The Neumann gap of an octomino

A · · B · ·
C D E F G H

With ∂ψ/∂n = 0 on the boundary of these 8 unit squares, the continuum −∇² has λ₁ = 0. Bound λ₂. Does the Payne–Weinberger bound for convex regions survive?

Bounds are rounded outwards (lower ones down, upper ones up). Widths and ratios come from the printed bounds.

Let m be the mean of ψ on a square. Over adjacent pairs, Σ(m − m′)² ≤ ∫|∇ψ|², and the variance within the squares is at most ∫|∇ψ|²/π². Adding the variances between and within them gives 1/λ₂ ≤ 1/a + 1/π², where a is the gap of the squares' graph Laplacian.

The graph is a tree. Join every pair of squares by its path. By Cauchy–Schwarz, 8/a is at most the largest total length of the paths through one link.

link | smaller side | sizes | each side's summed distances to it | total length
EF | ACDE | 4, 4 | 6, 4 | 4×4 + 4×6 + 4×4 = 56
DE | ACD | 3, 5 | 3, 8 | 3×5 + 5×3 + 3×8 = 54
CD | AC | 2, 6 | 1, 13 | 2×6 + 6×1 + 2×13 = 44
FG | GH | 2, 6 | 1, 11 | 2×6 + 6×1 + 2×11 = 40
AC | A | 1, 7 | 0, 19 | 7 + 19 = 26
GH | H | 1, 7 | 0, 17 | 7 + 17 = 24
BF | B | 1, 7 | 0, 13 | 7 + 13 = 20

So a ≥ 1/7 and λ₂ ≥ 0.140. The Laplacian has the diagonal (1, 1, 2, 2, 2, 3, 2, 1). With 0.186 taken off it, the pivots are 0.814, 0.814, 0.585, 0.106, −7.62, 1.72, 1.23, 0.0020. Only E's is negative, so a > 0.186 and λ₂ ≥ 0.182. From above, try a bilinear ψ with these corner values:

 19  19   ·  −9  −8   ·   ·
 18  16   6  −5 −10 −16 −18
 17  14   6  −3 −11 −16 −18

Summed from A to H, ∫|∇ψ|² = (34 + 66 + 52 + 496 + 610 + 264 + 184 + 24)/6 = 865/3, ∫ψ² = (11680 + 2328 + 9532 + 4216 + 340 + 2022 + 6412 + 10416)/36 = 23473/18 and ∫ψ = 1/4. Without its mean, ψ gives λ₂ ≤ 0.222. On triangles of diameter h, Crouzeix–Raviart elements with Liu's correction, and conforming linear ones, give these lower and upper bounds:

h | edges | lower | upper | width/upper | time
1 | 57 | 0.193 | 0.223 | 13% | 20 ms
1/2 | 210 | 0.201 | 0.214 | 6.1% | 20 ms
1/4 | 804 | 0.2050 | 0.2095 | 2.1% | 30 ms
1/8 | 3144 | 0.2063 | 0.2081 | 0.86% | 0.1 s (also bounding λ₃ to λ₆)

The farthest corners are 6 apart across and 2 in height. For a convex region, Payne and Weinberger would give λ₂ ≥ π²/40 ≥ 0.2467. Here that is false: it is 1.19 times the upper bound 0.2081, and the bilinear trial state already refutes it.